Weighted cluster bounds for the two-orbital Kanamori model on the chain at n = 2

Spin-½ electrons move on an infinite one-dimensional lattice. Each site i also has a second orbital, labelled i′. The bonds are j–(j+1). Each site has two bonds.

  H = Σ_bonds [−t T_ij − t′ T_i′j′] + Σ_sites [(U/2) q_i² + (U₂/2) q_i′² + U′ q_i q_i′ − J_H(2 S_i·S_i′ + (1/2) q_i q_i′ − P_ii′)],

with T_ij = Σ_σ (c†_iσ c_jσ + h.c.), q_i = n_i − 1, S_i the spin at i and P_ij = c†_i↑ c†_i↓ c_j↓ c_j↑ + h.c. Here t = 1, t′ = 0.5, U = 4, U₂ = 4, U′ = 2 and J_H = 1. There are n = 2 electrons per site, and e is the ground-state energy per site. How well do clusters of 2 to 4 sites bound e from below?

Bounds are rounded outwards (lower ones down, upper ones up), and levels are rounded down unless marked “about”. Unless stated otherwise, gaps and percentages come from the printed numbers.

Single bonds. Sharing each site's terms equally among its bonds writes H as a sum of two-site operators h.
  1 per cell: h = −T_12 − 0.5 T_1′2′ + (q_1² + q_1′² + q_2² + q_2′²) + 0.75(q_1 q_1′ + q_2 q_2′) − (S_1·S_1′ + S_2·S_2′) + 0.5(P_11′ + P_22′). With N = 0 to 8 electrons the lowest levels are 5.5, 2.75, 2.25 − 0.25√37 ≥ 0.7293, −0.8338, −1.8399, −0.8338, 2.25 − 0.25√37 ≥ 0.7293, 2.75 and 5.5.
The minima add, so e ≥ −1.8399.

Upper bounds come from trial states. Uncorrelated sites, filled at random so as to minimize just the on-site terms, have energy −0.5. A Hartree–Fock state in a doubled cell (local spins up to 0.48 per orbital, hardly any net spin) gives e ≤ −0.9801. Matrix-product states of bond dimension 16, 40 and 100 give e ≤ −1.0456, −1.0589 and −1.0622. A gap is the distance from a lower bound to −1.0622, relative to the energy −0.5 + 1.0622 = 0.5622 gained over the uncorrelated sites.

Anderson's clusters. Averaging a ground state over the lattice's symmetries keeps its energy and gives equivalent terms equal means. So if a cluster operator h has the same total coefficient, for each type of term, as one cell of H, then e = ⟨h⟩, which is at least the lowest level λ of h over all sectors of particle number and Sᶻ. Particle–hole symmetry makes a chemical potential unnecessary. A cluster's means refer to the lowest state of h, or to a mixture if there are several. The table gives the lower bound on e when each total is shared equally, and when the shares are optimized.
row | sites | bonds | largest sector | equal weights | optimized | gap | seconds
(a) | 0 1 2 | 2 | 400 | −1.3387 | −1.1892 | 23% | 0.2
(b) | 0 1 2 3 | 3 | 4900 | −1.2845 | −1.1354 | 13% | 8
Optimized, (a) with 3 sites beats every equal-weight row.

Number the sites as listed, from 1. Row (a) has bonds 12 23. In its certificate, h is the sum over rows of the coefficient times the average of the operators.
operators | equal share | mean at equal shares (uncertified) | optimized coefficient, rounded
q_i², total 2:
  q_1², q_3² | 2/3 | 0.14 | 0.23
  q_2² | 1/3 | 0.25 | 1.77
q_i′², total 2:
  q_1′², q_3′² | 2/3 | 0.06 | 0.29
  q_2′² | 1/3 | 0.12 | 1.71
q_i q_i′, total 1.5:
  q_1 q_1′, q_3 q_3′ | 2/3 | −0.01 | 0.3
  q_2 q_2′ | 1/3 | −0.02 | 1.2
S_i·S_i′, total −2:
  S_1·S_1′, S_3·S_3′ | 2/3 | 0.19 | −0.03
  S_2·S_2′ | 1/3 | 0.14 | −1.97
P_ii′, total 1:
  P_11′, P_33′ | 2/3 | −0.005 | 0.18
  P_22′ | 1/3 | −0.01 | 0.82
The terms that leave no choice add −(T_12 + T_23)/2 − 0.5(T_1′2′ + T_2′3′)/2.
With 0, 1, 2, … electrons the lowest levels are about 5.50, 2.36, 0.04, −0.57, −0.94, −1.11, −1.189, −1.11, −0.94, −0.57, 0.04, 2.36, 5.50. The proved minimum gives e ≥ −1.1892. Equal weights let ⟨q_2²⟩ exceed ⟨q_1²⟩ by 0.11, and the optimum brings both to about 0.18.

Reweighting (a) gains 0.1495, or 54% of its gap at equal weights. By the unrounded bounds of separate runs, reweighting only q_i² with q_i′² gives 68% of that gain, only S_i·S_i′ gives 37%, only q_i q_i′ gives 2% and only P_ii′ gives 1%. Reweighting all but q_i² with q_i′² gives 39%, all but S_i·S_i′ gives 87%, all but q_i q_i′ gives 96% and all but P_ii′ gives 98%.

The gap 0.1270 of (a) splits among the terms of H by the difference of their uncertified means:
term | coefficient per site | mean in the bound | in the best trial state | part of the gap
T_ij | −1 | 1.00050 | 0.80236 | 0.198
T_i′j′ | −0.5 | 0.66504 | 0.50389 | 0.081
q_i² | 2 | 0.18016 | 0.14291 | −0.075
q_i′² | 2 | 0.07799 | 0.05360 | −0.049
q_i q_i′ | 1.5 | −0.01142 | −0.00508 | 0.010
S_i·S_i′ | −2 | 0.17398 | 0.19508 | −0.042
P_ii′ | 1 | −0.00731 | −0.00316 | 0.004

Result: −1.1354 ≤ e ≤ −1.0622, a gap of 13%. The lower bound comes from row (b), by a separate certificate that is not shown. The best mean-field energy found, −0.9801, is too high by 0.0821 to 0.1553.